Finite-size gap criteria for an AKLT chain with biaxial anisotropy

On an infinite chain with the Cartesian spin-1 states |x⟩, |y⟩, |z⟩, Ω has amplitudes ⋯A(s₁)A(s₂)⋯, where
A(x) = [[0,1], [1,0]]
A(y) = [[0,3], [−3,0]]
A(z) = [[6,0], [0,−6]]
In H = Σhᵢ, each h projects 2 adjacent sites on the kernel of their density matrix in Ω. Bound the bulk gap Δ.

All bounds are rounded outwards (lower ones down, upper ones up). The percentage width comes from the printed bounds, as does the factor after “at least”, which is rounded down.

The entries of A(s₁)A(s₂) give the 2-site states that occur in Ω:
(1,1): |xx⟩ − 3|xy⟩ + 3|yx⟩ − 9|yy⟩ + 36|zz⟩
(1,2): −6|xz⟩ − 18|yz⟩ + 6|zx⟩ + 18|zy⟩
(2,1): 6|xz⟩ − 18|yz⟩ − 6|zx⟩ + 18|zy⟩
(2,2): |xx⟩ + 3|xy⟩ − 3|yx⟩ − 9|yy⟩ + 36|zz⟩
They span 4 of 9 dimensions. Products of length 2 span all 2×2 matrices and 3 sites have exactly 4 zero-energy states. So on any longer stretch those differ only by their end indices, and Ω is the infinite chain's only one. The range of h is the orthogonal complement, spanned by these vectors:
4|yy⟩ + |zz⟩; 9|xx⟩ + |yy⟩
|xy⟩ + |yx⟩
|xz⟩ + |zx⟩
|yz⟩ + |zy⟩

H² is H plus anticommutators, and only those of overlapping terms can be negative. Projectors obey {h₁,h₂} ≥ −c(h₁ + h₂), where c² is the largest eigenvalue x < 1 of h₁h₂. Its distinct blocks with such an x above 0:
On the 7 states connected to |xxx⟩ h₁ and h₂ have ranks 4 and 4; (474721x − 118336)(4x − 1)(x − 1)² = 0; x = 1/4
On the 7 states connected to |xxy⟩ h₁ and h₂ have ranks 4 and 4; (474721x − 92416)(4x − 1)(x − 1)² = 0; x = 1/4
On the 7 states connected to |xxz⟩ h₁ and h₂ have ranks 4 and 4; (1898884x − 368449)(4x − 1)(x − 1)² = 0; x = 1/4
On the 6 states connected to |xyz⟩ h₁ and h₂ have ranks 3 and 3; (4x − 1)²(x − 1) = 0; x = 1/4
So c ≤ 1/2: H² ≥ (1 − 2c)H just fails.

Finite-size criteria. Let εₘ be the least nonzero level of m consecutive terms. Here ε₂ ≥ 1/2, so for weights wⱼ the translates of (Σwⱼhⱼ)² sum to at least ε₂(Σwⱼ)²H/2, by Cauchy–Schwarz. That sum counts the products of terms n apart with weight qₙ = Σwⱼwⱼ₊ₙ. Compared with q₁H², it lacks only products of commuting terms, which are ≥ 0, and h² = h bounds its excess.
Knabe's flat weights: w = (1, 1), q = (2, 1), so H² + H ≥ (2²/2)·1/2H, which is empty unless ε₂ > 1/2.

The transfer map E(X) = ΣA(s)XA(s)ᵀ is [[36,10], [10,36]] on X₁₁,X₂₂ and [[−36,−8], [−8,−36]] on X₁₂,X₂₁. From (x + 44)(x + 28)(x − 26)(x − 46) = 0 its top eigenvalue is λ = 46, with left eigenvector L = diag(1, 1) and right R = diag(1, 1). The next in modulus is −44, so the correlation length is 22.5.

One site has density matrix [[1,0,0], [0,9,0], [0,0,36]]/46. A single mode Σₓe^(ikx)(Oₓ − ⟨O⟩)Ω is orthogonal to Ω, so Δ is at most its energy f/S, where f and S are the Fourier sums over all x of ⟨O₀†HOₓ⟩ and of the connected Cₓ = ⟨O₀†Oₓ⟩. Cₓ and S come from unrounded values. Leaving out each O that repeats a bound:
O | ⟨O⟩ | C₀, C₁, C₂ | f | k | S | Δ ≤
|x⟩⟨x| | 1/46 | 45/2116, 0, 0 | 0.02221 − 0.02032 cos k | 0 | 45/2116 | 0.0889
|x⟩⟨y| | 0 | 9/46, −9/2116, −0.00240 | 145719/728962 − (44955/364481) cos k | 0 | 81/460 | 10/23
|x⟩⟨z| | 0 | 18/23, −9/529, 0.0104 | 0.7996 + 0.4254 cos k | π | 20/23 | 0.431
|y⟩⟨y| | 9/46 | 333/2116, 0, 0 | 0.2294 − 0.08531 cos k | 0 | 333/2116 | 0.916
|y⟩⟨z| | 0 | 18/23, −81/529, 0.146 | 0.918 + 0.307 cos k | π | 180/23 | 0.0781
|z⟩⟨x| | 0 | 1/46, −9/529, 0.0104 | 0.00675 − (4/689) cos k | π | 5/46 | 0.116
|z⟩⟨y| | 0 | 9/46, −81/529, 0.146 | 0.060756 + 0.015803 cos k | π | 333/46 | 0.00621
|z⟩⟨z| | 18/23 | 90/529, 0, 0 | 0.243 − 0.0972 cos k | 0 | 90/529 | 0.857
Optimizing a plane wave of one tensor B that replaces the A's on 1, 2, 3, 4, 5 sites (8, 24, 72, 216, 648 parameters, 3 s) gives Δ ≤ 0.000988, 0.000988, 0.000988, 0.000988, 0.000988 at k = π.

The lower bounds from each length follow, but no length makes a finite-size criterion positive. A semidefinite program also finds a γ for which H² − γH splits into positive m-term pieces and positive distant products, so Δ ≥ γ.
m | largest matrix | εₘ ≥ | unknowns in the program | γ | seconds
2 | 7 | 1/2 | 6 | none | 0.01
3 | 21 | 0.2932 | 78 | 0.000504 | 0.06
4 | 61 | 0.1915 | 780 | 0.000726 | 0.7
5 | 183 | 0.1347 | 7260 | 0.000839 | 78
6 | 547 | 0.0998 | – | not run | 1

So 0.000839 ≤ Δ ≤ 0.000988, a width of 15% of the upper bound. The level ε₆ exceeds Δ by a factor of at least 101.

Multiplying A(x) by t and rebuilding h gives these brackets, from γ on 4 terms and B on 4 sites:
t | correlation length | Δ
1/3 | 202 | 0.00000895 to 0.0000122
1/2 | 90.0 | 0.0000453 to 0.0000618
1 | 22.5 | 0.000726 to 0.000988
2 | 5.61 | 0.0116 to 0.0157
3 | 2.47 | 0.0583 to 0.0755